O(3) quantum rotors on the breathing kagome lattice

Each site of the infinite breathing kagome lattice (up and down triangles share corners) has a unit vector n with 3 components, whose squared angular momentum L² has levels l(l + 1). A site has 2 up bonds and 2 down bonds.
H = ½ Σ L_i² − Σ_up n_i·n_j − ½ Σ_down n_i·n_j.
Bound the ground-state energy per site, e.

Bounds are rounded outwards (lower ones down, upper ones up). Gaps come from the printed bounds.

Write the coupling as −(3/2)n·γn, where the matrix γ has 1/3 on up bonds and 1/6 on down bonds. Then −1 ≤ γ ≤ 1, and dropping L² gives e ≥ −3/2. Next give each bond the share |γ_ij| of its ends' kinetic energy. Its ground state is rotation invariant, and there it is |γ_ij| times the pendulum L² − 3 cos θ, with cos θ = n_i·n_j, which is tridiagonal on the zonal harmonics C_l, since cos θ C_l = ((l + 1)C_(l+1) + l C_(l−1))/(2l + 1). Its off-diagonal entries are negative, so putting any positive numbers in place of the C_l bounds it by the least ratio of a row's value to its C_l. Successive ratios C_l/C_(l−1) = 0.365, 0.175, 0.113, 1, 1, … give at least −1.096. The shares add up to ½ per site, so e ≥ −0.548.

Completing a square gives L_i² ≥ div F_i − F_i² for any tangent field F_i. For a matrix B = b(γ), let F_i be the part of (Bn)_i tangent to the sphere, and s = n_i·(Bn)_i. Then L_i² ≥ 2(B_ii − s) + s² − (Bn)_i², and s² − 2s ≥ −1. What is left of H is a quadratic form in unit vectors, which its extreme eigenvalue bounds, so
e ≥ tr b − 1/2 − ½ max(b² + 3γ),
with the trace taken per site and the maximum over −1 ≤ γ ≤ 1. Closed walks, with steps u = 1/3 and v = 1/6, give tr γ² = 2u² + 2v² = 5/18, tr γ³ = 2u³ + 2v³ = 1/12, tr γ⁴ = 6u⁴ + 16u²v² + 6v⁴ = 83/648, tr γ⁵ = 10u⁵ + 20u³v² + 20u²v³ + 10v⁵ = 95/1296 and tr γ⁶ = 22u⁶ + 96u⁴v² + 28u³v³ + 96u²v⁴ + 22v⁶ ≈ 0.0766, while tr γ = 0.
b = 1.574 − 0.953γ has tr b = 1.574 and b² + 3γ = 2.477476 − 0.000044γ + 0.908209γ² ≤ 3.3858, so e ≥ −0.619.
b = 1.749 − 0.982γ − 0.41γ² has tr b ≈ 1.63511 and b² + 3γ = 3.059001 − 0.435036γ − 0.469856γ² + 0.80524γ³ + 0.1681γ⁴ ≤ 3.1275, so e ≥ −0.429.
b = 1.758 − 0.885γ − 0.368γ² − 0.194γ³ has tr b ≈ 1.63961 and b² + 3γ = 3.090564 − 0.11166γ − 0.510663γ² − 0.030744γ³ + 0.478804γ⁴ + 0.142784γ⁵ + 0.037636γ⁶ ≤ 3.0968, so e ≥ −0.409.
The spherical model's b = √(3 − 3γ) has tr b ≥ 1.6395 by Gauss quadrature, so e ≥ −0.361, which is the spin-wave energy less 1/2.

From above, independent rotors with |ψ|² = exp(κ cos θ) have ⟨cos θ⟩ = m(κ) = coth κ − 1/κ and energy ¼κm − (3/2)m². At κ = 2.6, m = 0.6265 and e ≤ −0.181. If |ψ|² is the distribution of the directions of correlated Gaussian vectors, the bound is only −0.176.

The table collects the lower bounds, by the degree of b. Gaps to −0.181 are relative to the best trial state's |e|, 0.181.
method | e ≥ | gap | seconds
single bonds | −0.548 | 203% | –
degree 1 | −0.619 | 242% | 0.005
degree 2 | −0.429 | 137% | 0.008
degree 3 | −0.409 | 126% | 0.01
degree 5 | −0.374 | 107% | 0.02
degree 8 | −0.364 | 101% | 0.07
square root | −0.361 | 99% | 0.1
So −0.361 ≤ e ≤ −0.181. Second-order perturbation theory gives −(1 + 1/4)/6 ≈ −0.208, which isn't excluded. Spin waves give −3/2 + 1.640 ≈ 0.14, above a trial state.

With N components, the coupling scaled as N(N − 1), and the better lower bound's gap relative to the size of the upper bound:
N | factor | e ≥ (bonds) | e ≥ (square root) | e ≤ | state | gap
2 | 1/3 | −0.190 | −0.152 | −0.070 | product | 117%
5 | 10/3 | −1.77 | −1.02 | −0.66 | Gaussian | 55%
9 | 12 | −6.22 | −3.29 | −2.61 | Gaussian | 26%
16 | 40 | −20.47 | −10.36 | −9.12 | Gaussian | 14%
32 | 496/3 | −83.86 | −41.36 | −38.82 | Gaussian | 6.5%